Weighted clusters for the mixed-spin (1/2, 1) XXZ model on the two-sublattice hyperoctagon lattice, Δ = 2

Spins 1/2 (A sites) and 1 (B sites) sit on the infinite hyperoctagon lattice (the cubic three-coordinated net (10,3)-a). Its 3D cell has eight sites (A1 to A4, B1 to B4), and B3(0,0,−1) is B3 shifted by (0,0,−1) cells. Each cell's twelve bonds are equivalent, with J = 1: A1–B1, A1–B2, A1–B3, A2–B1, A2–B3(0,0,−1), A2–B4, A3–B2(1,0,0), A3–B3, A3–B4(0,−1,1), A4–B1, A4–B2(0,1,0), A4–B4(−1,0,0).
H = Σ J (SˣᵢSˣⱼ + SʸᵢSʸⱼ + Δ SᶻᵢSᶻⱼ) counts each bond once, with Δ = 2 and ħ = 1. Bound the ground-state energy per site, e.

Bounds are rounded outwards (lower ones down, upper ones up), and the levels in the term-by-term sum down. Gaps and percentages come from the printed numbers.

Let t be the mean of ⟨SˣSˣ + SʸSʸ⟩ over the bonds and z that of ⟨SᶻSᶻ⟩ over the bonds. Then e = 1.5 t + 3z. One bond splits by its total Sᶻ, with levels −0.5 ± √0.75, 1. Term by term, e ≥ −(3/2) × 1.3661 > −2.0492.

Any state bounds e from above. These repeat a unit along the given cell vectors, perhaps with commuting or disjoint gates on top, so that interval arithmetic can evaluate them on the infinite lattice.
optimized unit | repeated by | e ≤
eight unentangled spins | (1,0,0) (0,1,0) (0,0,1) | −1.5 + 10⁻⁶
eight spins with 12 commuting gates exp(−iθSᶻSᶻ), one a bond, in local axes | (1,0,0) (0,1,0) (0,0,1) | −1.6025
two 12-site clusters | (1,0,0) (0,2,−1) (0,1,1) | −1.5707
two 12-site clusters joined by four 3-site and six 2-site gates | (1,0,0) (0,2,−1) (0,1,1) | −1.6059

For Anderson's cluster bound, spread one cell's total couplings, 12 for t and 24 for z, over the matching terms in a cluster, to make an operator W. Averaged over its symmetry copies, ⟨W⟩ = 8e in the ground state, so e ≥ λ/8 for its lowest eigenvalue λ. The weights can be tuned, and other terms added with weights that cancel over equivalent places, since neither changes that average. These are six of 30 clusters tried with tuned weights, each the best trade-off of bound and simplicity in its size range, except III, picked as a weaker contrast:
I, A1 with two of its three neighbours: A1, B2, B3
II, A1 with its three neighbours: A1, B1, B2, B3
III, B1 with its three neighbours: B1, A1, A2, A4
IV, A1 with its three neighbours and two further sites: A1, B1, B2, B3, A2, A4
V, A1 with its three neighbours and six further sites: A1, B1, B2, B3, A2, A3, A4, A2(0,0,1), A3(−1,0,0), A4(0,−1,0)
VI, a bond with its four neighbours and four further sites: A1, B1, A2, A4, B2, B3, A2(0,0,1), A4(0,−1,0), B2(0,1,0), B3(0,0,−1)

The table has certified lower bounds on e, with the number of free weights in brackets. The gap is from a row's best bound to the best trial state's energy, relative to that energy's magnitude, 1.6059.
cluster | sites | bonds | equal weights | tuned weights | added one- and two-site terms | added three-site terms | gap | seconds
I | 3 | 2 | −1.7271 | none free | none free | not run | 7.5% | <0.1
II | 4 | 3 | −1.6420 | none free | none free | none free | 2.2% | <0.1
III | 4 | 3 | −1.7720 | none free | none free | none free | 10% | <0.1
IV | 6 | 5 | −1.6875 | −1.6165 (4) | −1.6129 (10) | −1.6129 (18) | 0.44% | 0.3
V | 10 | 9 | −1.7140 | −1.6080 (2) | −1.6073 (4) | −1.6073 (6) | 0.087% | 1
VI | 10 | 9 | −1.7041 | −1.6135 (8) | −1.6085 (28) | not run | 0.16% | 22
On V, tuned weights close 98% of the gap from −1.7140, added one- and two-site terms 0.65% and added three-site terms none. The 3 sites of I beat the 4 of III by 0.0449.

Number the sites of V from 1 to 10. Each row's terms share its weight evenly.
for | terms | equal weight | mean in a ground state of that W | tuned weight
t | 1–2, 1–3, 1–4 | 4 | −0.165 | 8.9
t | 2–5, 2–7, 3–9, 3–10, 4–6, 4–8 | 8 | −0.364 | 3.1
z | 1–2, 1–3, 1–4 | 8 | −0.395 | 23.9
z | 2–5, 2–7, 3–9, 3–10, 4–6, 4–8 | 16 | −0.437 | 0.1
Equal weights let t be −0.364 on 2–5 but −0.165 on the equivalent 1–2. Tuning gives these two terms the weights 0.52 and 3.0, and both means become −0.146 in a mixture of the tuned W's lowest states. For total Sᶻ = 1/2, 3/2, 5/2, 7/2, 9/2, W's lowest levels are −12.8639, −12.8471, −12.8176, −12.7395, −12.6470, and no other sector goes below the least of them. With these rounded weights, interval Cholesky factorization proves W ≥ −12.8640, so e ≥ −1.6080.

That optimum still tells apart operators that the lattice makes equivalent. Added terms equalize the set below, the best of up to four tried, using one of the two further free weights.
added terms | mean beforehand | weight
SˣSˣ + SʸSʸ on 1–5, 1–6, 1–7, 1–8, 1–9, 1–10 | 0.013 | −0.31
SˣSˣ + SʸSʸ on 5–7, 6–8, 9–10 | 0.031 | 0.31
The four earlier weights are now 8.81, 3.19, 24.16, −0.16. With this rounding, W ≥ −12.8584, so e ≥ −1.6073, a gain of 0.0007.

So −1.6073 ≤ e ≤ −1.6059. Quantum Monte Carlo on 1728 sites at temperature 1/20 gives an uncertified −1.6059 ± 0.0002.

Retuning cluster V, without added terms, at other values of Δ gives these bounds, beside its uncertified means:
Δ | e ≥ | t | z
0.5 | −0.9077 | −0.56 | −0.10
1 | −0.9992 | −0.44 | −0.22
1.5 | −1.2717 | −0.21 | −0.43
2.5 | −1.9610 | −0.12 | −0.48
3 | −2.3216 | −0.10 | −0.48
4 | −3.0537 | −0.07 | −0.49
Used as a trial state at another Δ, the original ground state has energy e + (1.5 z)(Δ − 2), which can't be below that row's bound. Since e ≤ −1.6059, Δ = 2.5 gives z ≥ (−1.9610 + 1.6059)/0.75 ≥ −0.474 and Δ = 1.5 gives z ≤ (−1.2717 + 1.6059)/(−0.75) ≤ −0.445.